Density-matrix bounds for the 2-aminoallyl radical (C₃H₆N) as it twists about C1–C2, (5e, 5o)

The model geometry is Cs, with these bond lengths in Å: C1–C2, C2–C3 1.38; C2–N 1.39; C1–H1, C3–H5 1.07; C1–H2, C3–H6 1.07; N–H3, N–H4 1.01. Angles: C1–C2–N 119°, H3–N–C2 115°, H1–C1–C2 121°, H2–C1–C2 121°. Dihedrals: C1–C2–N–H3 23°, C3–C2–N–H3 −160°, H1–C1–C2–N 176°, H2–C1–C2–N −3°. From there the two halves turn rigidly about C1–C2, until the dihedral H1–C1–C2–N is θ = 180°, 160°, 140°, 125°, 110°, 100° and 90°. At each point H is the Coulomb Hamiltonian of 5 electrons in the 5 natural orbitals of a doublet CASSCF/6-31G solution, with 13 inner orbitals kept full. This finite model is defined by its integrals in double precision, and its lower bounds say nothing about the continuum.

Orbitals at 180° (main atomic weights):
1: σ(C1–C2); C1 2p 38%, C2 2p 36%
2: π(C–C); C2 2p 41%, C1 2p 33%
3: nonbonding; C3 2p 58%, C1 2p 41%
4: π*(C–C); C2 2p 51%, C1 2p 25%
5: σ*(C1–C2); C1/C2 2s 44%, C1 2p 28%

E(θ) is H's lowest doublet eigenvalue, in millihartree (mEh) from −171.405 hartree. The correlation energy will mean its depth below Φ, the high-spin determinant of these orbitals with most weight in that state. How do the lower bounds hold up along this path, and what do they prove about its shape?

Energy bounds are rounded outwards (lower ones down, upper ones up). The gaps and percentages that follow come from the printed numbers.

⟨H⟩ is linear in the one- and two-electron density matrices (the moments), so its minimum under conditions that every state obeys is a lower bound, here certified in interval arithmetic. The minimizing moments are called the optimum. With annihilators a, occupations n = a†a and their total N, ⟨B†B⟩ ≥ 0 for any linear combination B of monomials aa (D), a†a† (Q) or a†a (G). For aaa (T1) or a†aa (T2), the three-electron terms cancel in ⟨B†B + BB†⟩ ≥ 0. With S_z = S = 1/2, the sum rules are ⟨X(N↑ − 3)⟩ = ⟨X(N↓ − 2)⟩ = ⟨XS₊⟩ = 0 for X = 1 or a†a.

Full CI gives the trial state Ψ, which is numerically exact, so the gaps below are the lower bounds' own slack.
θ | natural occupations | weight of Φ | correlation energy | E ≤
180° | 1.98 1.91 1.00 0.09 0.02 | 0.92 | 65.9 | −66.227
160° | 1.98 1.91 1.00 0.09 0.02 | 0.92 | 66.2 | −62.334
140° | 1.98 1.90 1.00 0.10 0.02 | 0.91 | 64.4 | −49.989
125° | 1.98 1.90 1.00 0.10 0.01 | 0.92 | 56.0 | −39.205
110° | 1.99 1.90 1.00 0.10 0.01 | 0.94 | 47.7 | −31.817
100° | 1.99 1.91 1.00 0.09 0.01 | 0.94 | 45.9 | −29.413
90° | 1.99 1.91 1.00 0.09 0.01 | 0.95 | 45.4 | −28.537

Lower bounds, with each gap as a share of the correlation energy:
θ | DQ | DQG | DQG+T1 | DQG+T1+T2
180° | −160.8 (144%) | −68.50 (3.4%) | −66.576 (0.53%) | −66.287 (0.091%)
160° | −154.7 (140%) | −64.65 (3.5%) | −62.668 (0.50%) | −62.393 (0.089%)
140° | −131.8 (127%) | −52.41 (3.8%) | −50.258 (0.42%) | −50.036 (0.073%)
125° | −104.3 (116%) | −41.57 (4.2%) | −39.394 (0.34%) | −39.232 (0.048%)
110° | −75.5 (92%) | −33.89 (4.3%) | −31.936 (0.25%) | −31.829 (0.025%)
100° | −62.1 (71%) | −31.281 (4.1%) | −29.508 (0.21%) | −29.420 (0.015%)
90° | −56.8 (62%) | −30.259 (3.8%) | −28.621 (0.19%) | −28.541 (0.0088%)
mean seconds | 0.1 | 0.2 | 0.4 | 2.0

Next is the DQG optimum, uncertified. An eigenvalue is the least value of a condition's mean square over B with coefficients of norm 1 (– if above −10⁻⁵).
θ | DQG gap | largest difference from Ψ's occupations | T1 eigenvalue | T2 eigenvalue | gap closed by T1
180° | 2.273 | 0.0049 | −0.0025 | −0.0039 | 85%
160° | 2.316 | 0.0049 | −0.0026 | −0.0041 | 86%
140° | 2.421 | 0.0048 | −0.0029 | −0.0046 | 89%
125° | 2.365 | 0.0047 | −0.0027 | −0.0040 | 92%
110° | 2.073 | 0.0035 | −0.0022 | −0.0033 | 94%
100° | 1.868 | 0.0025 | −0.0020 | −0.0031 | 95%
90° | 1.722 | 0.0021 | −0.0021 | −0.0034 | 95%

At 180°, Ψ has the leading weights |22100⟩ 0.922, |21110⟩ 0.048, |20120⟩ 0.016 (digits are occupations of that point's natural orbitals, in order). The DQG optimum violates T2, for example on orbitals 1 [σ(C1–C2)], 2 [π(C–C)], 4 [π*(C–C)] and 5 [σ*(C1–C2)]. Take B₁ = a†₄↓a₅↑a₂↑ and B₂ = a†₅↓a₅↑a₁↑ (braces are anticommutators).
rounded mean of | Ψ | DQG
{B₁†, B₁} = n₂↑(1−n₄↓)n₅↑ + (1−n₂↑)n₄↓(1−n₅↑) = n₄↓ − n₂↑n₄↓ + n₂↑n₅↑ − n₄↓n₅↑ | 0.0215 | 0.0224
{B₂†, B₂} = n₁↑n₅↑(1−n₅↓) + (1−n₁↑)(1−n₅↑)n₅↓ | 0.0012 | 0.0002
{B₁†, B₂} = −[n₅↑ + (1−n₅↑)]a†₂↑a†₅↓a₄↓a₁↑ = −a†₂↑a†₅↓a₄↓a₁↑ | −0.0038 | −0.0052
In the last column the cross term's size exceeds the Cauchy–Schwarz limit √(0.0224×0.0002) = 0.0021. For B = B₁ + 3B₂, ⟨B†B + BB†⟩ = 0.0224 + 9×0.0002 − 6×0.0052 = −0.0070, against 0.0095 in Ψ. Alone, this 2×2 block gives E ≥ −68.44, closing 2.6% of the gap.

That optimum also violates T1, for example on orbitals 1 [σ(C1–C2)], 2 [π(C–C)] and 5 [σ*(C1–C2)]. Take B₁ = a₅↑a₂↓a₁↓ and B₂ = a₅↓a₂↑a₁↓.
rounded mean of | Ψ | DQG
{B₁†, B₁} = n₁↓n₂↓n₅↑ + (1−n₁↓)(1−n₂↓)(1−n₅↑) = 1 − n₁↓ − n₂↓ − n₅↑ + n₁↓n₂↓ + n₁↓n₅↑ + n₂↓n₅↑ | 0.0019 | 0.0013
{B₂†, B₂} = n₁↓n₂↑n₅↓ + (1−n₁↓)(1−n₂↑)(1−n₅↓) | 0.0008 | 0.0003
{B₁†, B₂} = [n₁↓ + (1−n₁↓)]a†₂↓a†₅↑a₅↓a₂↑ = a†₂↓a†₅↑a₅↓a₂↑ | 0.0011 | 0.0016
In the last column the cross term's size exceeds the Cauchy–Schwarz limit √(0.0013×0.0003) = 0.0006. For B = B₁ − B₂, ⟨B†B + BB†⟩ = 0.0013 + 0.0003 − 2×0.0016 = −0.0016, against 0.0005 in Ψ. Alone, this 2×2 block gives E ≥ −68.47, closing 1.3% of the gap.

At 140°, where the DQG gap is largest in mEh, Ψ has the leading weights |22100⟩ 0.915, |21110⟩ 0.053, |20120⟩ 0.019. The DQG optimum violates T2, for example on orbitals 1 [σ(C1–C2)], 3 [nonbonding] and 5 [σ*(C1–C2)]. Take B₁ = a†₃↓a₅↑a₃↑ and B₂ = a†₅↓a₅↑a₁↑.
rounded mean of | Ψ | DQG
{B₁†, B₁} = n₃↑(1−n₃↓)n₅↑ + (1−n₃↑)n₃↓(1−n₅↑) = n₃↓ − n₃↑n₃↓ + n₃↑n₅↑ − n₃↓n₅↑ | 0.0419 | 0.0421
{B₂†, B₂} = n₁↑n₅↑(1−n₅↓) + (1−n₁↑)(1−n₅↑)n₅↓ | 0.0014 | 0.0001
{B₁†, B₂} = −[n₅↑ + (1−n₅↑)]a†₃↑a†₅↓a₃↓a₁↑ = −a†₃↑a†₅↓a₃↓a₁↑ | −0.0055 | −0.0069
In the last column the cross term's size exceeds the Cauchy–Schwarz limit √(0.0421×0.0001) = 0.0021. For B = B₁ + 4B₂, ⟨B†B + BB†⟩ = 0.0421 + 16×0.0001 − 8×0.0069 = −0.0115, against 0.0203 in Ψ. Alone, this 2×2 block gives E ≥ −52.33, closing 3.3% of the gap.

That optimum also violates T1, for example on orbitals 1 [σ(C1–C2)], 3 [nonbonding] and 5 [σ*(C1–C2)]. Take B₁ = a₅↓a₅↑a₃↑ and B₂ = a₅↑a₃↓a₁↑.
rounded mean of | Ψ | DQG
{B₁†, B₁} = n₃↑n₅↑n₅↓ + (1−n₃↑)(1−n₅↑)(1−n₅↓) = 1 − n₃↑ − n₅↑ − n₅↓ + n₃↑n₅↑ + n₃↑n₅↓ + n₅↑n₅↓ | 0.0403 | 0.0420
{B₂†, B₂} = n₁↑n₃↓n₅↑ + (1−n₁↑)(1−n₃↓)(1−n₅↑) | 0.0012 | 0.0002
{B₁†, B₂} = −[n₅↑ + (1−n₅↑)]a†₃↑a†₅↓a₃↓a₁↑ = −a†₃↑a†₅↓a₃↓a₁↑ | −0.0055 | −0.0069
In the last column the cross term's size exceeds the Cauchy–Schwarz limit √(0.0420×0.0002) = 0.0029. For B = B₁ + 4B₂, ⟨B†B + BB†⟩ = 0.0420 + 16×0.0002 − 8×0.0069 = −0.0100, against 0.0155 in Ψ. Alone, this 2×2 block gives E ≥ −52.37, closing 1.7% of the gap.

At 90°, Ψ has the leading weights |22100⟩ 0.946, |20120⟩ 0.046, |02102⟩ 0.0047. The DQG optimum violates T1, for example on orbitals 1 [σ(C1–C2)], 2 [π(C2–C3)], 4 [π*(C2–C3)] and 5 [σ*(C1–C2)]. Take B₁ = a₅↑a₂↓a₂↑ and B₂ = a₄↑a₂↓a₁↑.
rounded mean of | Ψ | DQG
{B₁†, B₁} = n₂↑n₂↓n₅↑ + (1−n₂↑)(1−n₂↓)(1−n₅↑) = 1 − n₂↑ − n₂↓ − n₅↑ + n₂↑n₂↓ + n₂↑n₅↑ + n₂↓n₅↑ | 0.0517 | 0.0505
{B₂†, B₂} = n₁↑n₂↓n₄↑ + (1−n₁↑)(1−n₂↓)(1−n₄↑) | 0.0009 | 0.0005
{B₁†, B₂} = [n₂↓ + (1−n₂↓)]a†₂↑a†₅↑a₄↑a₁↑ = a†₂↑a†₅↑a₄↑a₁↑ | −0.0059 | −0.0079
In the last column the cross term's size exceeds the Cauchy–Schwarz limit √(0.0505×0.0005) = 0.0050. For B = B₁ + 5B₂, ⟨B†B + BB†⟩ = 0.0505 + 25×0.0005 − 10×0.0079 = −0.0160, against 0.0152 in Ψ. Alone, this 2×2 block, the better of two tried, gives E ≥ −30.243, closing 0.9% of the gap.

One point's lower bound and another's upper bound enclose E(90°) − E(180°), which the trial energies put at 37.69.
conditions | at least | at most | width over that
DQG | −30.259 − (−66.227) = 35.968 | −28.537 − (−68.50) = 39.963 | 11%
DQG+T1 | −28.621 − (−66.227) = 37.606 | −28.537 − (−66.576) = 38.039 | 1.1%
DQG+T1+T2 | −28.541 − (−66.227) = 37.686 | −28.537 − (−66.287) = 37.75 | 0.17%
DQG proves that 180° is the lowest of these points in this orbital space, whereas DQ cannot rule out 160°, 140°, 125° or 110°.